Blume–Emery–Griffiths model on the tetragonal lattice of chains, with J₁, J₂, J₃′, K₁ and D

The infinite tetragonal lattice of chains consists of the integer points (x, y, z), with metric R² = 3x² + 3y² + z². Each site has a spin S = 0 or ±1, and H = Σ J SᵢSⱼ + Σ K Sᵢ²Sⱼ² + Σ D Sᵢ², counting each pair once, with couplings labelled by symmetry class.

class | R² | example | pairs per site
1 | 1 | (0,0,0) to (0,0,1) | 1
2 | 3 | (0,0,0) to (1,0,0) | 2
3′ | 4 | (0,0,0) to (0,0,2), Δz = ±2 | 1

Bound the ground-state energy per site, E₀, for (J₁, J₂, J₃′, K₁, D) = (3, 1, 1, 2, 1), (−4, −1, 1, 2, 3), (−4, 1, 1, 3, 2) and (6, 1, 1, 6, 2).

With spatial averages Q = ⟨S²⟩, C = ⟨SᵢSⱼ⟩ and X = ⟨Sᵢ²Sⱼ²⟩, the energy per site is E = J₁C₁ + 2J₂C₂ + J₃′C₃′ + K₁X₁ + DQ. An inequality that holds in every state of a small cluster can be averaged over all the cluster's symmetry images. That makes it a linear constraint on these moments in any configuration, periodic or not. Below, a, b, c, … are the values on a cluster's sites, in order, and brackets give the classes of their pairs. Each step adds a constraint that the last optimum violates, and minimizes E again. The steps were picked from a wider search, with the final certificate known.

For (3, 1, 1, 2, 1), E = Q + 3C₁ + 2C₂ + C₃′ + 2X₁. Term by term, E ≥ −6 at the moments (Q, C₁, C₂, C₃′, X₁) = (0, −1, −1, −1, 0).
On the pair a (0,0,0), b (0,0,1) [in class 1], ab + a²b² ≥ 0 in all 3² states, so L₁ = C₁ + X₁ ≥ 0. It was −1 at the last optimum; now linear programming gives E ≥ −4 at (0, −1, −1, −1, 1).
On (0,0,0), (1,0,0) [in class 2], a² + b² + 2ab ≥ 0 in all 3² states, so L₂ = Q + C₂ ≥ 0. It was −1; now E ≥ −3 at (1, −1, −1, −1, 1).
On the straight row a (0,0,0), b (0,0,1), c (0,0,2) [ab, bc in class 1; ac in 3′], a² + c² + ab + 2ac + bc ≥ 0 in all 3³ states, so L₃ = Q + C₁ + C₃′ ≥ 0. It was −1; now E ≥ −2 at (1, −1, −1, 0, 1).
On the sites of L₃, a² + 2b² + c² + 2ab + 2ac + 2bc − a²b² − b²c² ≥ 0 in all 3³ states, so L₄ = 2Q + 2C₁ + C₃′ − X₁ ≥ 0. It was −1, but (1, −1/2, −1, −1/2, 1/2) still reaches −2.
On the sites of L₁, −a² − b² + a²b² ≥ −1 in all 3² states, so L₅ = 1 − 2Q + X₁ ≥ 0. It was −1/2; now E ≥ −4/3 at (2/3, −1/3, −2/3, −1/3, 1/3).
The certificate is E + 4/3 = (4/3)L₁ + 2L₂ + (1/3)L₃ + (2/3)L₄ + (4/3)L₅, in which no term is negative. From above, a search of periodic cells suggests S = −1 where 3x + 3y + 2z ≡ 0, 1 mod 6; S = +1 for 3, 4; otherwise S = 0 (6-site cell). Per cell SᵢSⱼ sums to −2 over 6, −8 over 12 and −2 over 6 pairs, which matches the optimum, so E₀ = −4/3.
Relative to the ordering energy (a uniformly random configuration’s energy minus this one’s), 14/9 + 4/3 = 26/9, the gap went 162%, 92%, 58%, 23%, 23%, 0, and dropping one constraint reopens it to 40% (L₁), 23% (L₂), 5.8% (L₃), 23% (L₄) or 23% (L₅). For general couplings the multipliers are (J₁ − 2J₂ − 2J₃′ + 2K₁ + D)/3 on L₁, 2J₂ on L₂, (4J₃′ + 2K₁ + D − 2J₁ − 2J₂)/3 on L₃, (2J₁ + 2J₂ − J₃′ − 2K₁ − D)/3 on L₄ and (J₁ + 4J₂ + J₃′ − K₁ − 2D)/3 on L₅. Varying D alone, the proof holds for 0 ≤ D ≤ 3. Below 0 the structure is beaten by S = −1 where x + y + z ≡ 0 mod 2; otherwise S = +1 (2-site cell), with moments (1, −1, −1, 1, 1). Above 3 it is beaten by S = 0 everywhere, with moments (0, 0, 0, 0, 0).

For (−4, −1, 1, 2, 3), E = 3Q − 4C₁ − 2C₂ + C₃′ + 2X₁. With L₁ to L₅, E ≥ −7 at (0, 1, 1, −1, 0).
On the sites of L₁, the integer N = a−b has ⟨N⟩ = 0 and ⟨N²⟩ = 2Q − 2C₁, so N(N−1) ≥ 0 gives L₆ = Q − C₁ ≥ 0. It was −1; now E ≥ −7/2 at (1/2, 1/2, 1, −1, 0).
On the sites of L₁, −ab + a²b² ≥ 0 in all 3² states, so L₇ = −C₁ + X₁ ≥ 0. It was −1/2; now E ≥ −5/2 at (1/2, 1/2, 1, −1, 1/2).
On the sites of L₂, (a−b)(a−b−1) ≥ 0 gives L₈ = Q − C₂ ≥ 0. It was −1/2; now E ≥ −2 at (1, 1, 1, −1, 1).
On the sites of L₃, (a−2b+c)(a−2b+c−1) ≥ 0 gives L₉ = 3Q − 4C₁ + C₃′ ≥ 0. It was −2; now E ≥ −3/4 at (5/8, 1/4, 5/8, −7/8, 1/4).
On (0,0,0), (0,0,2) [in class 3′], a² + b² + 2ab ≥ 0 in all 3² states, so L₁₀ = Q + C₃′ ≥ 0. It was −1/4; now E ≥ −2/3 at (2/3, 1/3, 2/3, −2/3, 1/3).
On the sites of L₃, a² + 2b² + c² − 2ab + 2ac − 2bc − a²b² − b²c² ≥ 0 in all 3³ states, so L₁₁ = 2Q − 2C₁ + C₃′ − X₁ ≥ 0. It was −1/3; now E ≥ −2/5 at (3/5, 1/5, 3/5, −3/5, 1/5).
On the sites of L₃, a² + c² − ab + 2ac − bc ≥ 0 in all 3³ states, so L₁₂ = Q − C₁ + C₃′ ≥ 0. It was −1/5; now E ≥ −1/3 at (2/3, 1/3, 2/3, −1/3, 1/3).
The certificate is E + 1/3 = (1/3)L₅ + (7/3)L₇ + 2L₈ + (2/3)L₁₁ + (1/3)L₁₂. Take S = −1 where z ≡ 0, 1 mod 6; S = +1 for 3, 4; otherwise S = 0 (6-site cell). Per cell SᵢSⱼ sums to 2 over 6, 8 over 12 and −2 over 6 pairs, which matches the optimum, so E₀ = −1/3.
Relative to the ordering energy, 26/9 + 1/3 = 29/9, the gap went 207%, 98%, 67%, 52%, 13%, 10%, 2.1%, 0, and dropping one constraint reopens it to 5.2% (L₅), 21% (L₇), 52% (L₈), 5.2% (L₁₁) or 2.1% (L₁₂). As Q = 2/3 − (2/3)L₅ + (1/3)L₇ − (1/3)L₁₁ + (1/3)L₁₂, any configuration within ε of E₀ has 2/3 − 2ε ≤ Q ≤ 2/3 + ε.

For (−4, 1, 1, 3, 2), E = 2Q − 4C₁ + 2C₂ + C₃′ + 3X₁. With L₁ to L₁₂, E ≥ −2/3 at (2/3, 1/3, −2/3, −1/3, 1/3).
The certificate is E + 2/3 = 2L₂ + (2/3)L₅ + (8/3)L₇ + (1/3)L₁₁ + (2/3)L₁₂. Take S = −1 where 3x + 3y + z ≡ 0, 1 mod 6; S = +1 for 3, 4; otherwise S = 0 (6-site cell). Per cell SᵢSⱼ sums to 2 over 6, −8 over 12 and −2 over 6 pairs, which matches the optimum, so E₀ = −2/3.
Relative to the ordering energy, 8/3 + 2/3 = 10/3, dropping one constraint reopens the gap to 40% (L₂), 10% (L₅), 25% (L₇), 2.5% (L₁₁) or 4.0% (L₁₂). The simpler choice of S = −1 where 2x + 2y + z ≡ 0 mod 4; S = +1 for 2; otherwise S = 0 (4-site cell) has moments (1/2, 0, −1/2, −1/2, 0), so the certificate's nonzero term is L₁₁ = 1/2, and it lies (1/3)·(1/2) = 1/6 above the lower bound.

For (6, 1, 1, 6, 2), E = 2Q + 6C₁ + 2C₂ + C₃′ + 6X₁. With L₁ to L₁₂, E ≥ −1/2 at (1/2, 0, −1/2, −1/2, 0).
The certificate is E + 1/2 = 5L₁ + 2L₂ + L₃ + (1/2)L₅ + (1/2)X₁. Take S = −1 where 2x + 2y + z ≡ 0 mod 4; S = +1 for 2; otherwise S = 0 (4-site cell). Per cell SᵢSⱼ sums to 0 over 4, −4 over 8 and −2 over 4 pairs, which matches the optimum, so E₀ = −1/2.
Relative to the ordering energy, 4 + 1/2 = 9/2, dropping one constraint reopens the gap to 100% (L₁), 33% (L₂), 2.2% (L₃) or 11% (L₅). For general couplings the multipliers are J₁ − J₃′ on L₁, 2J₂ on L₂, J₃′ on L₃, (2J₂ + J₃′ − D)/2 on L₅ and (J₃′ + 2K₁ + D − 2J₁ − 2J₂)/2 on X₁. Varying J₃′ alone, the proof holds for 0 ≤ J₃′ ≤ 6. Below 0 the structure is beaten by S = −1 where x + y + z ≡ 0 mod 2; otherwise S = +1 (2-site cell), with moments (1, −1, −1, 1, 1).

The searches whose results were kept took 0.05 s, with candidate clusters and inequalities already listed.